Is there a gap in a qubit chain with the moves 0100 ↔ 1000 and 1001 ↔ 1100?

Each site of an infinite chain has the states |0⟩, |1⟩, and H = Σhᵢ, where hᵢ acts on 4 consecutive sites as P₁ + P₂ + (1/2)P₃, with orthogonal projectors on
P₁: 3|0100⟩ − |1000⟩
P₂: 2|1001⟩ + 3|1100⟩
P₃: the span of |0000⟩, |0001⟩, |0011⟩
Bound Δ, the infimum of the positive spectrum over all finite defects and domain walls between zero-energy states.

All bounds are rounded outwards (lower ones down, upper ones up). The percentage width comes from the printed bounds, as does the percentage after “at least”, which is rounded down.

The moves conserve the count N(1). Up to period 3, the repeating patterns on which no term acts are 1, 01 and 011.

Upper bounds. H maps a finite defect in such patterns only to other shapes and positions of it, and any positive level among these is at least Δ (z is the Bloch phase per step, tried at ±1). A search of hundreds of defects for low levels gave these examples:
- …111 00 111… only hops, in steps of 1. On it 26H = 39 + 12z + 12z⁻¹. At z = −1 this is 15/26.
- …101101 0 011011…, …110110 0 101101… and …011011 100 011011… form a closed class, which travels in steps of 3. On it 130H = [[222,60,−39], [60,130,60z⁻¹], [−39,60z,233]]. At z = 1 the lowest level is at most 0.5342, a root of 3380x³ − 15210x² + 20431x − 7089.
- …1010 0101… and …0101 100 0101… form a closed class, which travels in steps of 2. On it 130H = [[157,−39+60z⁻¹], [−39+60z,168]]. At z = −1 the lowest level is (65 − 11√13)/52 ≤ 0.4873.
- …111 0 0101… reaches more than 1000 shapes. Keeping 3, 10, 40, 200, 1000 of them, always adding the narrowest neighbour (widths up to 3, 7, 21, 101, 501), and minimizing ⟨H²⟩/⟨H⟩, which ignores zero modes, gives Δ ≤ 0.605, 0.4271, 0.423770, 0.423770, 0.423770.

On 5 sites, h₁+h₂ splits the strings on which it acts into connected classes:
00000 (and 2 more with this spectrum): 1
00010 (and 2 more with this spectrum): 1/2
00100 01000 10000: [[9,−3,0], [−3,10,−3], [0,−3,6]]/10, characteristic polynomial 200x³ − 500x² + 372x − 81, eigenvalues 0.391, 0.777, 1.33
01001 01100 10001: [[157,60,−39], [60,90,0], [−39,0,78]]/130, characteristic polynomial 260x³ − 650x² + 435x − 81, eigenvalues 0.318, 0.631, 1.55
10010 10100 11000: [[40,0,60], [0,117,−39], [60,−39,103]]/130, characteristic polynomial x(130x² − 260x + 121), eigenvalues 0, 0.737, 1.26
10011 11001 11100: [[21,12,0], [12,26,12], [0,12,18]]/26, characteristic polynomial 338x³ − 845x² + 552x − 81, eigenvalues 0.207, 0.752, 1.54

On 7 sites, h₁+h₂+h₃+h₄ has these lowest classes:
0100110 0110010 0110100 0111000 1000110: [[222,60,0,0,−39], [60,130,0,60,0], [0,0,117,−39,0], [0,60,−39,103,0], [−39,0,0,0,143]]/130, eigenvalues 0.273, 0.818, 1.02, 1.34, …
0100111 0110011 0111001 0111100 1000111: [[222,60,0,0,−39], [60,195,60,0,0], [0,60,130,60,0], [0,0,60,90,0], [−39,0,0,0,143]]/130, eigenvalues 0.281, 0.868, 1.08, 1.56, …
1001010 1010010 1010100 1011000 1100010: [[40,0,0,0,60], [0,157,0,60,−39], [0,0,117,−39,0], [0,60,−39,103,0], [60,−39,0,0,168]]/130, eigenvalues 0.107, 0.365, 0.949, 1.33, …
1001011 1010011 1011001 1011100 1100011: [[40,0,0,0,60], [0,222,60,0,−39], [0,60,130,60,0], [0,0,60,90,0], [60,−39,0,0,233]]/130, eigenvalues 0.169, 0.302, 1.10, 1.72, …
1001110 1100110 1110010 1110100 1111000: [[105,60,0,0,0], [60,195,60,0,0], [0,60,130,0,60], [0,0,0,117,−39], [0,0,60,−39,103]]/130, eigenvalues 0.242, 0.568, 0.907, 1.32, …
1001111 1100111 1110011 1111001 1111100: [[21,12,0,0,0], [12,39,12,0,0], [0,12,39,12,0], [0,0,12,26,12], [0,0,0,12,18]]/26, eigenvalues 0.273, 0.537, 1.02, 1.52, …

A short certificate, checked exactly, is M = 0.42{h₁,h₂} + 0.3{h₂,h₃} + 0.13{h₃,h₄} + 0.15{h₄,h₅} + 0.25{h₁,h₃} + 0.35{h₂,h₄} + 0.4{h₃,h₅} + 0.1{h₁,h₄} + 0.9{h₂,h₅} + {h₁,h₅} + ΣᵢΣ_P aᵢ(P) g(P) Pᵢ ≥ 0, where h = Σg(P) P:
projector | g | a₁, a₂, a₃, a₄, a₅ | g − Σa
P₁ | 1 | 0.25, 0.2, 0.1, 0.2, 0.06 | 0.19
P₂ | 1 | 0.25, 0.22, 0.15, 0.1, 0.09 | 0.19
P₃ | 1/2 | 0.01, 0.25, 0.1, −0.02, −0.03 | 0.19
The anticommutators have total weight 1 at each distance up to 4, as in H², and farther terms commute and have products ≥ 0. So the translates of M add up to at most H² − 0.19H, and Δ ≥ 0.19.

Lower bounds. Let εₘ be the least nonzero level of m consecutive terms with open ends. Terms more than 3 apart commute, so their products are ≥ 0, and ‖h‖ ≤ 1. Squaring the block and adding its translates, as Knabe did, then gives Δ ≥ (mεₘ − 3²)/(m − 3), which no length below makes positive. More flexibly, a semidefinite program makes Σᵢⱼhᵢhⱼ/(m − |i − j|) − γΣhᵢ/m + Y⊗1 − 1⊗Y ≥ 0 on the block, where Y acts on the excited states of m − 1 terms, within each class of strings that they connect. Over all translates Y cancels and only distant products are missing, so H² ≥ γH and Δ ≥ γ.
m | largest matrix | εₘ ≥ | in the class of | unknowns in Y | γ | seconds
4 | 7 | 0.1070 | 1001010 | 86 | 0.423769 | 0.2
5 | 12 | 0.1106 | 10010101 | – | not run | 0.03
6 | 18 | 0.1106 | 100101010 | – | not run | 0.06
7 | 30 | 0.1107 | 1001010101 | – | not run | 0.1
8 | 55 | 0.1107 | 10010101010 | – | not run | 0.2
9 | 88 | 0.1107 | 100101010101 | – | not run | 0.3

What mattered at m = 4. Each version of that inequality is limited by a worst block state (uncertified), whose products at distance 0, 1, … add up to about the best γ, in units of its energy. With Y = 0 it has 52, <1, 23, 25% of its energy on successive terms, whereas Y forces equal shares.
version | % of its energy in the leading parts of h | products by distance | γ
Y = 0 | P₂: 52, P₃: 48, the rest: <1 | 0.762, 0.295, −0.809, −1.633 | none
full | P₃: 54, P₂: 41, P₁: 5 | 0.729, −0.525, 0.220, ≈0 | 0.423769

So 0.423769 ≤ Δ ≤ 0.423770, a width of under 0.001% of the upper bound. The level ε₉ ≤ 0.1108, with 30, ≈0, 69, ≈0, 1, ≈0, ≈0, ≈0, ≈0% of its energy on successive terms, lies at least 73% below Δ: the ends put it inside the bulk gap.